Casimir bounds for Cr₁₅ as a ring of 15 with third-neighbour bonds

All 15 sites are Cr³⁺ (s = 3/2). H = Σ J Sᵢ·Sⱼ over 30 bonds (model values, cm⁻¹):
J = 16 on 1–4, 1–13, 2–5, 2–14, 3–6, 3–15, 4–7, 5–8, 6–9, 7–10, 8–11, 9–12, 10–13, 11–14, 12–15
J = 10 on 1–2, 1–15, 2–3, 3–4, 4–5, 5–6, 6–7, 7–8, 8–9, 9–10, 10–11, 11–12, 12–13, 13–14, 14–15
Bound E₀, the lowest of its 1.1×10⁹ energies, by splitting H into solvable pieces.

Bounds, including those in the coupled state's steps, are rounded outwards (lower ones down, upper ones up). Gaps, the slack and its shares come from the printed numbers.

If H is a sum of pieces, E₀ is at least the sum of their lowest eigenvalues. S(A) sums the spins on the sites A, so S(A)² = Σ s(s+1) + 2Σ Sᵢ·Sⱼ. Two such spins of sizes a and b, coupled to c (written a ⊗ b → c), have S(A)·S(B) = [c(c+1) − a(a+1) − b(b+1)]/2. Images are under the 30 symmetries generated by (2 15)(3 14)(4 13)(5 12)(6 11)(7 10)(8 9) and (1 2 3 4 5 6 7 8 9 10 11 12 13 14 15).

Minimizing each bond, E₀ ≥ −15×10×(3/2)×(3/2 + 1) − 15×16×(3/2)×(3/2 + 1) = −1462.5. That would need S₁·S(2,4,13,15) = −4×3.75 = −15, below its minimum −10.5.

A star is a site with some of its neighbours. A linear program shares the couplings among stars:
  2 S₁·S(2,4,13,15) ≥ −2×(3/2)×(6 + 1) = −21 [15 images]
  3 S₁·S(2,4,13) ≥ −3×(3/2)×(9/2 + 1) = −24.75 [30 images]
Pairs in several pieces get their full J: 2×3 + 2×2 = 10 on 1–2; 4×3 + 2×2 = 16 on 1–4 (and pairs equivalent by symmetry). So E₀ ≥ −15×21 − 30×24.75 = −1057.5. Bicliques such as S(1,3)·S(2,4,15) gain nothing.

S(A)², S(B)² and S(A)·S(B) commute, so mixed pieces are solvable too, bonded or not:
  −(1/4) S₁·S(2,3,5,6,14) + (3/40) S(2,3,5,6,14)² is least at 3/2 ⊗ 5/2 → 4: −(1/4)×(15/4) + (3/40)×(35/4) = −9/32 [30 images]
  −(1/5) S(1,4,9)·S(5,10,13) + (1/8) S(1,4,9)² + (1/8) S(5,10,13)² is least at 1/2 ⊗ 1/2 → 1: −(1/5)×(1/4) + (1/8)×(3/4) + (1/8)×(3/4) = 11/80 [15 images]
  (23/4) S₁·S(2,4,13,15) + (7/10) S(2,4,13,15)² is least at 3/2 ⊗ 6 → 9/2: (23/4)×(−21/2) + (7/10)×42 = −1239/40 [15 images]
  −(2/5) S(1,4)·S(7,8,10) + (3/10) S(1,4)² + (3/40) S(7,8,10)² is least at 3 ⊗ 9/2 → 15/2: −(2/5)×(27/2) + (3/10)×12 + (3/40)×(99/4) = 9/160 [30 images]
  −(3/4) S₁·S(2,5,14) + (13/40) S(2,5,14)² is least at 3/2 ⊗ 3/2 → 3: −(3/4)×(9/4) + (13/40)×(15/4) = −15/32 [30 images]
  −(23/10) S₁·S₃ ≥ −(23/10)×(3/2)×(3/2) = −207/40 [15 images]
Pairs in several pieces get their full J: 2×23/4 + 6×3/20 − 2×1/5 − 2×1/4 − 2×3/4 = 10 on 1–2; 3×7/5 + 4×3/20 − 4×1/4 − 2×3/4 − 23/10 = 0 on 1–3; 2×23/4 + 4×13/20 + 2×3/5 + 2×1/4 + 8×3/20 − 1/5 − 2×2/5 = 16 on 1–4; 2×7/5 + 4×3/20 − 3×1/5 − 2×1/4 − 2×2/5 − 2×3/4 = 0 on 1–5; 2×1/4 − 2×1/4 = 0 on 1–6; 7/5 + 2×13/20 + 2×3/20 − 3×1/5 − 6×2/5 = 0 on 1–7; 2×1/4 + 2×3/20 − 2×2/5 = 0 on 1–8 (and pairs equivalent by symmetry). Subtract the squares' s(s+1) terms, (237/2)×(15/4) = 3555/8. So E₀ ≥ −30×9/32 + 15×11/80 − 15×1239/40 + 30×9/160 − 30×15/32 − 15×207/40 − 3555/8 = −8043/8.

Any state's mean energy bounds E₀ from above. A collinear state with 2, 4, 6, 8, 10, 12, 14 down frustrates 1–13, 1–15, 2–14, 3–15 and gives −12×36 − 14×22.5 + 22.5 + 3×36 = −616.5. In a coupled state Sᵢ acts as gᵢS(A) (projection theorem), with g = 1 at first. Joining A to B adds the energy K times the product S(A)·S(B), where K = Σ J gᵢgⱼ over the bonds between them:
  Align S(2,13,15) to 9/2: g = 1/3.
  Align S(3,5,7) to 9/2: g = 1/3.
  Align S(6,8,10) to 9/2: g = 1/3.
  Align S(9,11) to 3: g = 1/2.
  Align S(12,14) to 3: g = 1/2.
  S(3,5,7) with S₄, 9/2 ⊗ 3/2 → 3: product (12 − 24.75 − 3.75)/2 = −8.25, K = 2×10×(1/3) + 16×(1/3) = 12, energy −99; g scales by (24.75 − 8.25)/12 = 11/8 and −3/8.
  S₁ with S(2,13,15), 3/2 ⊗ 9/2 → 3: product (12 − 3.75 − 24.75)/2 = −8.25, K = 2×10×(1/3) + 16×(1/3) = 12, energy −99; g scales by (3.75 − 8.25)/12 = −3/8 and 11/8.
  S(3,4,5,7) with S(6,8,10), 3 ⊗ 9/2 → 3/2: product (3.75 − 12 − 24.75)/2 = −16.5, K = 3×16×(1/3)×(11/24) + 3×10×(1/3)×(11/24) = 143/12, energy −196.625; g scales by (12 − 16.5)/3.75 = −6/5 and 11/5.
  S(3…8,10) with S(9,11), 3/2 ⊗ 3 → 3/2: product (3.75 − 3.75 − 12)/2 = −6, K = 2×16×(1/2)×(11/15) + 3×10×(1/2)×(11/15) = 341/15, energy −136.4; g scales by (3.75 − 6)/3.75 = −3/5 and 8/5.
  S(1,2,13,15) with S(3…11), 3 ⊗ 3/2 → 9/2: product (24.75 − 12 − 3.75)/2 = 4.5, K = 16×(−3/8)×(−27/100) + 10×(33/100)×(11/24) + 2×16×(33/100)×(11/24) + 16×(−11/25)×(11/24) = 1139/240, energy 3417/160; g scales by (12 + 4.5)/24.75 = 2/3 and 1/3.
  S(1…11,13,15) with S(12,14), 9/2 ⊗ 3 → 3/2: product (3.75 − 24.75 − 12)/2 = −16.5, K = 2×16×(11/36)×(1/2) + 2×16×(4/15)×(1/2) + 10×(4/15)×(1/2) + 3×10×(11/36)×(1/2) = 2713/180, energy < −248.6916.
So E₀ ≤ −2×99 − 196.625 − 136.4 + 3417/160 − 248.6916 < −758.36, with S = 3/2.

method | certified E₀ | relative gap to −893.12
30 bonds | ≥ −1462.50 | 64%
+ 165 stars | ≥ −1057.50 | 18%
+ 45 bicliques | ≥ −1057.50 | 18%
135 pieces as above | ≥ −1005.38 | 13%
best mixed pieces found on pairs, ≤ 6 connected sites, stars or bicliques (0.1 s) | ≥ −1000.38 | 12%
SDP, ⟨O†O⟩ ≥ 0 for O linear in the spins (7 moments, <0.1 s) | ≥ −1278.33 | 43%
SDP, O quadratic (231 moments, 0.3 s) | ≥ −912.91 | 2.2%
collinear | ≤ −616.50 | 31%
coupled | ≤ −758.36 | 15%
matrix-product state (80 multiplets kept, S = 1/2, 4 s) | ≤ −893.12 | 0

Uncertified ⟨Sᵢ·Sⱼ⟩, averaged over images, in the matrix-product state (coupled state in brackets): −2.44 (−2.28) on 1–2, −2.19 (−1.73) on 1–4. The last split's slack, −893.12 + 1005.375 = 112.255, divides among its pieces by how far their means in that state (from unrounded correlations) exceed their minima:
piece | mean | minimum | share with images
−0.75 S₁·S(2,5,14) + 0.325 S(2,5,14)² | 0.51 | −15/32 | 26%
−0.4 S(1,4)·S(7,8,10) + 0.3 S(1,4)² + 0.075 S(7,8,10)² | 0.97 | 9/160 | 24%
5.75 S₁·S(2,4,13,15) + 0.7 S(2,4,13,15)² | −29.55 | −30.975 | 19%
−0.2 S(1,4,9)·S(5,10,13) + 0.125 S(1,4,9)² + 0.125 S(5,10,13)² | 1.2 | 0.1375 | 14%
−2.3 S₁·S₃ | −4.55 | −5.175 | 8%
−0.25 S₁·S(2,3,5,6,14) + 0.075 S(2,3,5,6,14)² | 0.01 | −9/32 | 8%
Rounding makes the shares total 99%.